Ground-state bootstrap of a chain of quartic oscillators

On the whole of ℝ³, with ħ = 1, H = ½(p_x² + p_y² + p_z²) + V and
  V = (x² + y² + z²) + (x⁴ + y⁴ + z⁴) − 3xy + (y − z)⁴.
Bound the ground energy E₀ on both sides.

Bounds, including derived ones, are rounded outwards (lower ones down, upper ones up). Widths, growth factors and percentages come from the printed numbers, and keep two significant digits.

Expanded, V = x⁴ + 2y⁴ − 4y³z + 6y²z² − 4yz³ + 2z⁴ + x² − 3xy + y² + z². The ground state is invariant under (x, y, z) → (−x, −y, −z). The partial derivatives of V are
  V_x = 4x³ + 2x − 3y
  V_y = 8y³ − 12y²z + 12yz² − 4z³ − 3x + 2y
  V_z = −4y³ + 12y²z − 12yz² + 8z³ + 2z
Stationarity, ⟨[H, O]⟩ = 0, gives
  O = xp_x: ⟨p_x²⟩ = 4⟨x⁴⟩ + 2⟨x²⟩ − 3⟨xy⟩
  O = yp_y: ⟨p_y²⟩ = 8⟨y⁴⟩ − 12⟨y³z⟩ + 12⟨y²z²⟩ − 4⟨yz³⟩ − 3⟨xy⟩ + 2⟨y²⟩
  O = zp_z: ⟨p_z²⟩ = −4⟨y³z⟩ + 12⟨y²z²⟩ − 12⟨yz³⟩ + 8⟨z⁴⟩ + 2⟨z²⟩
  O = xp_y − yp_x: −4⟨x³y⟩ + 8⟨xy³⟩ − 12⟨xy²z⟩ + 12⟨xyz²⟩ − 4⟨xz³⟩ − 3⟨x²⟩ + 3⟨y²⟩ = 0
  O = xp_z − zp_x: −4⟨x³z⟩ − 4⟨xy³⟩ + 12⟨xy²z⟩ − 12⟨xyz²⟩ + 8⟨xz³⟩ + 3⟨yz⟩ = 0
So E₀ = ⟨ε⟩, with ε = 3x⁴ + 6y⁴ − 12y³z + 18y²z² − 12yz³ + 6z⁴ + 2x² − 6xy + 2y² + 2z².

Every state has ⟨O†O⟩ ≥ 0, and the ground state also has ⟨O†[H, O]⟩ ≥ 0, as O cannot lower its energy. For O = ∂_x + W, with a polynomial W, these are ⟨P⟩ ≥ 0 and ⟨N⟩ ≥ 0, where
  P = xV_x + W² − W_x, N = ½V_xx − 2WV_x + 0.5|∇W|², and likewise in the other variables.

From below:
  O = ∂_x + 1.7x − 0.8y − 0.1z: P₁ = 4x⁴ + 4.89x² − 5.72xy − 0.34xz + 0.64y² + 0.16yz + 0.01z² − 1.7
  O = ∂_y − 0.8x + 2.2y − 0.4z: P₂ = 8y⁴ − 12y³z + 12y²z² − 4yz³ + 0.64x² − 6.52xy + 0.64xz + 6.84y² − 1.76yz + 0.16z² − 2.2
  O = ∂_z − 0.1x − 0.4y + 2.3z: P₃ = −4y³z + 12y²z² − 12yz³ + 8z⁴ + 0.01x² + 0.08xy − 0.46xz + 0.16y² − 1.84yz + 7.29z² − 2.3
  ε − 0.5P₁ − 0.5P₂ − 0.5P₃ = x⁴ + 2y⁴ − 4y³z + 6y²z² − 4yz³ + 2z⁴ − 0.77x² + 0.08xy + 0.08xz − 1.82y² + 1.72yz − 1.73z² + 3.1
This equals 2.44 + vᵀGv, where the positive pivots of G's Gaussian elimination show that it is a sum of squares:
  v = (z², yz, y², xz, xy, x², 1), G = [2, −2, 1.8, 0, −0.13, −0.13, −0.865; −2, 2.4, −2, 0.13, 0.12, 0.13, 0.86; 1.8, −2, 2, −0.12, 0, −0.1, −0.91; 0, 0.13, −0.12, 0.26, −0.13, 0, 0.04; −0.13, 0.12, 0, −0.13, 0.2, 0, 0.04; −0.13, 0.13, −0.1, 0, 0, 1, −0.385; −0.865, 0.86, −0.91, 0.04, 0.04, −0.385, 0.66], pivots ≈ 2.0, 0.40, 0.28, 0.21, 0.093, 0.99, 0.015
Hence E₀ ≥ 2.44.

From above:
  O = ∂_x + 2.89x − 0.127y + 0.15z: N₄ = −23.12x⁴ + 1.016x³y − 1.2x³z − 5.56x² + 17.848xy − 0.6xz − 0.762y² + 0.9yz + 5.1953645
  O = ∂_y − 0.127x + 3.56y − 0.242z: N₅ = 2.032xy³ − 3.048xy²z + 3.048xyz² − 1.016xz³ − 56.96y⁴ + 89.312y³z − 91.248y²z² + 34.288yz³ − 1.936z⁴ − 0.762x² + 21.868xy − 1.452xz − 2.24y² − 11.032yz + 6z² + 7.3741465
  O = ∂_z + 0.15x − 0.242y + 3.34z: N₆ = 1.2xy³ − 3.6xy²z + 3.6xyz² − 2.4xz³ − 1.936y⁴ + 32.528y³z − 85.968y²z² + 84.032yz³ − 53.44z⁴ − 0.6xz + 6y² − 11.032yz − 1.36z² + 6.618332
  −ε − 0.18N₄ − 0.13N₅ − 0.15N₆ = 1.1616x⁴ − 0.18288x³y + 0.216x³z − 0.44416xy³ + 0.93624xy²z − 0.93624xyz² + 0.49208xz³ + 1.6952y⁴ − 4.48976y³z + 6.75744y²z² − 5.06224yz³ + 2.26768z⁴ − 0.90014x² − 0.05548xy + 0.38676xz − 2.47164y² + 2.92696yz − 2.576z² − 2.886554455
This equals −4.32 + vᵀGv:
  v = (z², yz, y², xz, xy, x², 1), G = [2.26768, −2.53112, 1.78, 0.24604, −0.189, −0.316, −1.288; −2.53112, 3.19744, −2.24488, −0.27912, 0.478, 0.355, 1.46348; 1.78, −2.24488, 1.6952, −0.00988, −0.22208, −0.198, −1.23582; 0.24604, −0.27912, −0.00988, 0.632, −0.355, 0.108, 0.19338; −0.189, 0.478, −0.22208, −0.355, 0.396, −0.09144, −0.02774; −0.316, 0.355, −0.198, 0.108, −0.09144, 1.1616, −0.45007; −1.288, 1.46348, −1.23582, 0.19338, −0.02774, −0.45007, 1.433445545], pivots ≈ 2.3, 0.37, 0.12, 0.25, 0.0073, 0.68, 0.032
Hence E₀ ≤ 4.32.

Give weight 1 to x, y and z and weight 2 to each momentum. Both conditions, for all O up to a total weight, and stationarity, for products of two such O, form a semidefinite program in the moments. Its least and greatest ⟨H⟩ bound E₀, and its duals are checked exactly. The width between the bounds is relative to the zero-point energy, E₀ − min V ≈ 3.15.

constraints | free moments | lower | upper | width | seconds
⟨V⟩ with position moments only | 21 | −0.0967 | none | — | 0.03
weight 2, without ⟨O†[H, O]⟩ ≥ 0 | 18 | 2.56 | none | — | 0.03
weight 2 (13 operators) | 18 | 2.56 | 3.78 | 0.39 | 0.06
weight 3 (32 operators) | 52 | 3.0488 | 3.098 | 0.016 | 0.2
weight 4 (71 operators) | 109 | 3.052450 | 3.05282 | 1.2×10⁻⁴ | 3
weight 5 (140 operators) | 225 | 3.05246544 | 3.05246594 | 1.6×10⁻⁷ | 37

Trial states give E₀ ≤ 3.25 (Hartree product) and E₀ ≤ 3.05246547 (24 oscillator states a variable). The bootstrap's upper bound passes the first at weight 3.

With constraints left out at weight 4, each bound's distance from the opposite end of the best interval, [3.05246544, 3.05246547], grows by the factor in brackets:

restriction | lower | upper
no O above weight 2 mixes variables | 3.033 (×1300) | 3.095 (×120)
⟨O†[H, O]⟩ ≥ 0 only to weight 3, stationarity kept | 3.0488 (×240) | 3.098 (×130)
⟨O†O⟩ only to weight 3 | 3.0503 (×140) | 3.0619 (×27)
no O of weight 4 acts on x | 3.0511 (×88) | 3.069 (×47)
no O of weight 4 acts on y | 3.05171 (×49) | 3.067 (×41)

The same constraints bound other means. The further columns are uncertified.

mean of | certified at weight 4 | a loose optimum at weight 2, without ⟨O†[H, O]⟩ ≥ 0 | Hartree product state
x² | [0.26134, 0.26167] | 0.36 | 0.23
y² | [0.22016, 0.22032] | 0.29 | 0.18
z² | [0.20004, 0.20013] | 0.23 | 0.18
xy | [0.07042, 0.07063] | 0.13 | 0 within 10⁻⁴
yz | [0.05466, 0.05475] | 0.055 | 0 within 10⁻⁴
xz | [0.02515, 0.02524] | 0.036 | 0 within 10⁻⁴
x⁴ | [0.18765, 0.18779] | 0.13 | 0.15
p_x² | [1.06223, 1.06248] | 0.84 | 1.08

O = x + 0.82y + 0.49z − 0.07x³ − 0.06x²y has zero mean, ⟨O[H, O]⟩ ≤ 0.8863 and ⟨O²⟩ ≥ 0.5967, so E₁ − E₀ ≤ 1.486 (diagonalization gives 1.480). The variance of x is at least 0.261, so the dipole sum rule makes its polarizability at least 4 × 0.261² ≥ 0.272. A Gaussian with variances 0.23, 0.17 and 0.17 gives E₀ ≤ 3.263, above the best upper bound by 6.7% of the zero-point energy.